Spin conditions in density-matrix bounds: AlH₂⁻ with H1–Al–H2 at 150°, (6e, 6o)

The model geometry, chosen for the triplet, is C2v, with these bond lengths in Å: each Al–H 1.64. Angle: H1–Al–H2 118°. From there the angle H1–Al–H2 is set to 150°. H is the Coulomb Hamiltonian of 6 electrons in the 6 natural orbitals of a CASSCF/cc-pVDZ solution, averaged equally over ³B₁ and ¹A₁, with 5 inner orbitals (3 a₁, 1 b₁, 1 b₂) kept full. This finite model is defined by its integrals in double precision, and its lower bounds say nothing about the continuum.

Orbitals (C2v labels; main atomic weights):
1 (a₁): σ(Al–H); H 1s 53%, Al 3s 44%
2 (b₂): σ(Al–H); H 1s 59%, Al 3p 40%
3 (a₁): on Al; Al 3p 63%, Al 3s 25%
4 (b₁): Al 3pπ
5 (a₁): σ*(Al–H); H 1s 39%, Al 3s 29%
6 (b₂): σ*(Al–H); Al 3p 52%, H 1s 38%, non-valence 10%

The determinant Φ with occupations |221100⟩ and unpaired spins up lies at −242.9976 hartree. E is H's lowest triplet eigenvalue, in millihartree (mEh) from there, and −E will be called the correlation energy. How much does each way of imposing the spin tighten the lower bound, and can the bounds order the triplet and the singlet of this H?

Energy bounds are rounded outwards (lower ones down, upper ones up). The gaps and percentages that follow come from the printed numbers.

⟨H⟩ is linear in the one- and two-electron density matrices (the moments), so its minimum under conditions that every state obeys is a lower bound, here certified in interval arithmetic. The minimizing moments are called the optimum. With annihilators a, occupations n = a†a and their total N, ⟨B†B⟩ ≥ 0 for any linear combination B of monomials aa (D), a†a† (Q) or a†a (G). For aaa (T1) or a†aa (T2), the three-electron terms cancel in ⟨B†B + BB†⟩ ≥ 0. T2′ is ⟨B†B + CC†⟩ ≥ 0, where C is of type a†aa and B adds single annihilators to it.

Full CI (51 ³B₁ functions) gives a state Ψ with the leading weights |221100⟩ 0.968, |111111⟩ 0.0093, |201120⟩ 0.0071, |021120⟩ 0.0044, |121110⟩ 0.0025, |201102⟩ 0.0018 and occupations 1.975, 1.966, 1.000, 1.000, 0.041, 0.018. Ψ proves E ≤ −32.373 and is numerically exact, so a lower bound's gap to that is its own slack. The lowest singlet (¹A₁, led by |222000⟩ 0.803, |220200⟩ 0.166) is at most −10.369, the lowest quintet (⁵A₂, led by |211110⟩ 0.912, |121101⟩ 0.050) is at most 287.1 and the lowest septet (⁷B₁, led by |111111⟩ 1.00) is at most 855.6.

With only ⟨X(N − 6)⟩ = 0, for X = 1 or a†a, every spin is admitted. ⟨X(S_z − 1)⟩ = 0 admits every S ≥ 1. ⟨S²⟩ = 2 on spin-averaged moments admits mixtures, such as 2/3 singlet and 1/3 quintet (2/3×0 + 1/3×6 = 2). Those trial states give 2/3×(−10.369) + 1/3×287.1 ≈ 88.8, which is above E, so this mixture does no harm. One can also fix ⟨S²⟩ together with any S_z of the triplet. In the top component, S_z = 1, which is Ψ's and has 4 ↑ and 2 ↓ electrons, ⟨S₋S₊⟩ = 2 − 1×2 = 0, so ⟨XS₊⟩ = 0 as well.

Lower bounds on E, with gaps over the correlation energy:
imposed | moments | DQG | DQG+T1 | DQG+T1+T2′ | seconds | ⟨S²⟩ at DQG
no spin | 135 | −37.07 (15%) | −33.780 (4.3%) | −32.482 (0.34%) | 0.1/0.2/0.6 | 2.01
S², averaged | 135 | −37.06 (14%) | −33.287 (2.8%) | −32.482 (0.34%) | 0.1/0.2/0.7 | 2.00
S_z = 1 alone | 314 | −33.064 (2.1%) | −32.460 (0.27%) | −32.376 (0.0093%) | 0.3/0.6/2.4 | 2.00
S², S_z = 0 | 314 | −36.37 (12%) | −33.062 (2.1%) | −32.437 (0.20%) | 0.2/0.4/2.3 | 2.00
S², S_z = 1, S₊ | 314 | −33.034 (2.0%) | −32.453 (0.25%) | −32.376 (0.0093%) | 0.3/0.5/2.6 | 2.00

The top component closes 86% of the averaged DQG gap. In a true triplet, the projection theorem gives that component's n↑, n↓ = n/2 ± 1/2 ⟨s·S⟩ for an orbital with occupation n and spin s. At the DQG optima (uncertified):
orbital | n↑, n↓ in Ψ | top component | averaged n | averaged ⟨s·S⟩ | implied n↑, n↓
1 | 0.989, 0.986 | 0.989, 0.985 | 1.969 | −0.006 | 0.982, 0.988
2 | 0.984, 0.983 | 0.984, 0.982 | 1.965 | 0.009 | 0.987, 0.978
3 | 0.997, 0.003 | 0.996, 0.004 | 1.005 | 0.989 | 0.997, 0.008
4 | 0.998, 0.002 | 0.998, 0.002 | 0.994 | 1.000 | 0.997, −0.003
5 | 0.022, 0.019 | 0.023, 0.019 | 0.047 | 0.005 | 0.026, 0.021
6 | 0.010, 0.008 | 0.010, 0.008 | 0.022 | 0.002 | 0.012, 0.010
No triplet has n₄↓ = −0.003.

Even in the top component, the DQG optimum violates T1, for example on orbitals 1 [σ(Al–H)] and 5, 6 [σ*(Al–H)]. Take B₁ = a₆↑a₅↓a₅↑ and B₂ = a₆↑a₅↑a₁↓ (braces are anticommutators).
rounded mean of | Ψ | DQG
{B₁†, B₁} = n₅↑n₅↓n₆↑ + (1−n₅↑)(1−n₅↓)(1−n₆↑) = 1 − n₅↑ − n₅↓ − n₆↑ + n₅↑n₅↓ + n₅↑n₆↑ + n₅↓n₆↑ | 0.9681 | 0.9694
{B₂†, B₂} = n₁↓n₅↑n₆↑ + (1−n₁↓)(1−n₅↑)(1−n₆↑) | 0.0008 | 0.0001
{B₁†, B₂} = −[n₅↑n₆↑ − (1−n₅↑)(1−n₆↑)]a†₅↓a₁↓ = (1 − n₅↑ − n₆↑)a†₅↓a₁↓ | −0.0252 | −0.0252
In the last column the cross term's size exceeds the Cauchy–Schwarz limit √(0.9694×0.0001) = 0.0098. For B = B₁ + 25B₂, ⟨B†B + BB†⟩ = 0.9694 + 625×0.0001 − 50×0.0252 = −0.2281, against 0.2081 in Ψ. Alone, this 2×2 block gives E ≥ −33.020, closing 2.1% of the gap.

There too, the DQG optimum violates T2, for example on orbitals 4 [Al 3pπ] and 5 [σ*(Al–H)]. For B = a†₅↓a₄↓a₄↑, {B†, B} = n₄↑n₄↓(1−n₅↓) + (1−n₄↑)(1−n₄↓)n₅↓ = n₅↓ + n₄↑n₄↓ − n₄↑n₅↓ − n₄↓n₅↓ has the rounded mean 0.0000 in Ψ, but −0.0003 in that optimum. Alone, this inequality gives E ≥ −33.026, closing 1.2% of the gap.

With averaged moments, the DQG optimum violates T1, for example on orbitals 2 [σ(Al–H)], 4 [Al 3pπ] and 6 [σ*(Al–H)]. Take B₁ = a₆↑a₄↑a₂↓ and B₂ = a₆↑a₄↓a₂↑.
rounded mean of | averaged Ψ | DQG
{B₁†, B₁} = n₂↓n₄↑n₆↑ + (1−n₂↓)(1−n₄↑)(1−n₆↑) = 1 − n₂↓ − n₄↑ − n₆↑ + n₂↓n₄↑ + n₂↓n₆↑ + n₄↑n₆↑ | 0.0081 | 0.0054
{B₂†, B₂} = n₂↑n₄↓n₆↑ + (1−n₂↑)(1−n₄↓)(1−n₆↑) | 0.0079 | 0.0013
{B₁†, B₂} = [n₆↑ + (1−n₆↑)]a†₂↓a†₄↑a₄↓a₂↑ = a†₂↓a†₄↑a₄↓a₂↑ | −0.0001 | 0.0055
In the last column the cross term's size exceeds the Cauchy–Schwarz limit √(0.0054×0.0013) = 0.0026. For B = B₁ − B₂, ⟨B†B + BB†⟩ = 0.0054 + 0.0013 − 2×0.0055 = −0.0043, against 0.0162 in the averaged Ψ.

The singlet is bounded with averaged moments and ⟨S²⟩ = 0. With the top component's bounds and the two trial energies, that encloses its height above the triplet.
conditions | singlet ≥ | at least | at most
DQG | −14.06 | −14.06 − (−32.373) = 18.313 | −10.369 − (−33.034) = 22.665
DQG+T1 | −11.228 | −11.228 − (−32.373) = 21.145 | −10.369 − (−32.453) = 22.084
DQG+T1+T2′ | −10.400 | −10.400 − (−32.373) = 21.973 | −10.369 − (−32.376) = 22.007
DQG proves that the triplet is the lower of the two in these orbitals, and the last rung pins the splitting to a width of 0.034, or 0.15% of the trial energies' difference.